Ising network of five spins with a staggered mode

With Pauli matrices X, Y, Z, and no cut-off on the quanta, whose energy is the unit,
H = h + a†a + gV(a + a†), g = 0.3,
h = Z₁ + Z₂ + Z₃ + Z₄ + Z₅ − 0.5(Z₁Z₂ + Z₁Z₄ + Z₂Z₃ + Z₂Z₄ + Z₂Z₅ + Z₃Z₄ + Z₄Z₅),
V = X₁ − X₂ + X₃ − X₄ + X₅.
Enclose the lowest energy E.

Bounds, which may include a small safety margin, are rounded outwards (lower ones down, upper ones up). Gaps come from the printed numbers.

h has the lowest level −8.500. With |A|² = A†A, dropping |a + gV|² leaves h − 0.09V² ≥ −8.996, where
V² = 5 − 2(X₁X₂ − X₁X₃ + X₁X₄ − X₁X₅ + X₂X₃ − X₂X₄ + X₂X₅ + X₃X₄ − X₃X₅ + X₄X₅).
The bound ignores the commutators
C = [h, V] = 2i(Y₁ − Y₂ + Y₃ − Y₄ + Y₅) − i(Y₁Z₂ − Z₁Y₂ + Y₁Z₄ − Z₁Y₄ − Y₂Z₃ + Z₂Y₃ − Y₂Z₄ − Z₂Y₄ − Y₂Z₅ + Z₂Y₅ + Y₃Z₄ − Z₃Y₄ − Y₄Z₅ + Z₄Y₅),
D = [V, C] = −4(Z₁ + Z₂ + Z₃ + Z₄ + Z₅) + 4(Y₁Y₂ + Z₁Z₂ + Y₁Y₄ + Z₁Z₄ + Y₂Y₃ + Z₂Z₃ − Y₂Y₄ + Z₂Z₄ + Y₂Y₅ + Z₂Z₅ + Y₃Y₄ + Z₃Z₄ + Y₄Y₅ + Z₄Z₅),
C†C = 34 − 8(Z₁ + Z₃ + Z₅) − 16(Z₂ + Z₄) − 2(X₁X₂ − Z₁Z₂ + X₁X₄ − Z₁Z₄ + X₂X₃ − Z₂Z₃ − X₂X₄ + X₂X₅ − Z₂Z₅ + X₃X₄ − Z₃Z₄ + X₄X₅ − Z₄Z₅) − 10(Y₁Y₂ + Y₁Y₄ + Y₂Y₃ + Y₂Y₅ + Y₃Y₄ + Y₄Y₅) + 12(Y₁Y₃ + Y₁Y₅ + Y₃Y₅) + 4(Z₁Z₃ + Z₁Z₅ + Z₃Z₅) + 14Y₂Y₄ + 6Z₂Z₄ + 4(Y₁Y₂Z₃ + Z₁Y₂Y₃ + Y₁Y₂Z₅ + Z₁Y₂Y₅ + Y₁Z₃Y₄ + Z₁Y₃Y₄ + Y₁Y₄Z₅ + Z₁Y₄Y₅ + Y₂Y₃Z₅ + Y₂Z₃Y₅ + Y₃Y₄Z₅ + Z₃Y₄Y₅) − 8(Y₁Z₂Y₃ − Y₁Y₂Z₄ − Y₁Z₂Y₄ + Z₁Y₂Y₄ + Y₁Z₂Y₅ + Y₁Y₃Z₄ + Y₁Z₄Y₅ − Y₂Y₃Z₄ + Y₂Z₃Y₄ − Z₂Y₃Y₄ + Z₂Y₃Y₅ + Y₂Y₄Z₅ − Y₂Z₄Y₅ − Z₂Y₄Y₅ + Y₃Z₄Y₅) − 2(Y₁Y₂Z₃Z₄ + Y₁Z₂Z₃Y₄ + Z₁Y₂Y₃Z₄ + Z₁Z₂Y₃Y₄ + Y₁Y₂Z₄Z₅ + Y₁Z₂Y₄Z₅ + Z₁Y₂Z₄Y₅ + Z₁Z₂Y₄Y₅ + Y₂Y₃Z₄Z₅ + Y₂Z₃Z₄Y₅ + Z₂Y₃Y₄Z₅ + Z₂Z₃Y₄Y₅) + 4(Y₁Z₂Y₃Z₄ + Z₁Y₂Z₃Y₄ + Y₁Z₂Z₄Y₅ + Z₁Y₂Y₄Z₅ + Y₂Z₃Y₄Z₅ + Z₂Y₃Z₄Y₅).

Eigenstates have ⟨[H, Va]⟩ = ⟨(C − V)a − gV²⟩ = 0. Adding cg times this and its adjoint turns the square into |a + g(1 − c)V − gcC|², and leaves h − g²[(1 + c²)V² − c(1 − c)D + c²C†C]. Its lowest level, a lower bound on E for any c, is at least −8.812 at c = 0.05, −8.701 at 0.1, −8.666 at 0.15, −8.713 at 0.2 and −8.847 at 0.25 (near the best of eleven values tried, 10 ms in all). For c = 0.15 the operator is
h − 0.092025V² + 0.011475D − 0.002025C†C.

The adiabatic bound works with the coordinate q = (a + a†)/2 instead. The zero-point energy of an oscillator of frequency κ gives a†a ≥ (1 − κ²)q² − (1 − κ)/2, and what is left can be minimized at each q. The lowest level of h + 0.6qV is concave in q, so it lies above its chords, and its slope is at most 3 in size. At q = 0, ±0.25, …, ±1.75 it is at least −8.501, −8.525, −8.598, −8.719, −8.887, −9.101, −9.36, −9.663. With κ = 0.65 the worst piece is −8.501 − 0.096q + 0.5775q² − 0.175, at q ≈ 0.083, so E ≥ −8.680. A finer and wider grid gives −8.626 at κ = 0.75, and a coherent state at q = 0 gives E ≤ −8.499.

Ritz gives −8.579 with 1 quantum, −8.5887 with 2 and −8.590256 with 4. From below, E ≥ x if every 32×32 pivot Fₙ = h + n − x − (n + 1)g²VFₙ₊₁⁻¹V is positive, where a completed square shows Fₙ ≥ n/2 for large n. With that and Ritz at 21 quanta, E is in [−8.5902789, −8.5902788] (40 ms). Relative to the shift from h's level (≈ 0.0903) the gaps are 449% (square), 84% (commutator) and 40% (adiabatic).

uncertified means | h | V² | D | C†C
lowest level at c = 0 | −8.45 | 6.10 | 48.99 | 104.50
at c = 0.15 | −8.48 | 5.60 | 48.56 | 111.30
Ritz state, with ⟨a†a⟩ ≈ 0.029 | −8.41 | 5.35 | 47.54 | 118.56

As g varies, with the lower bounds on the left:
g | square | commutator (c) | adiabatic (κ) | E | coherent state
0.075 | −8.529 | −8.510 (0.15) | −8.508 (0.985) | [−8.506, −8.505] | −8.499
0.15 | −8.616 | −8.539 (0.15) | −8.526 (0.95) | [−8.521, −8.520] | −8.499
0.225 | −8.767 | −8.590 (0.15) | −8.561 (0.88) | [−8.548, −8.547] | −8.499
0.3 | −8.996 | −8.666 (0.15) | −8.626 (0.75) | [−8.591, −8.590] | −8.499
0.45 | −9.800 | −8.956 (0.15) | −8.822 (0.4) | [−8.764, −8.763] | −8.499
0.6 | −11.567 | −10.564 (0.1) | −10.736 (0.05) | [−10.319, −10.318] | −10.240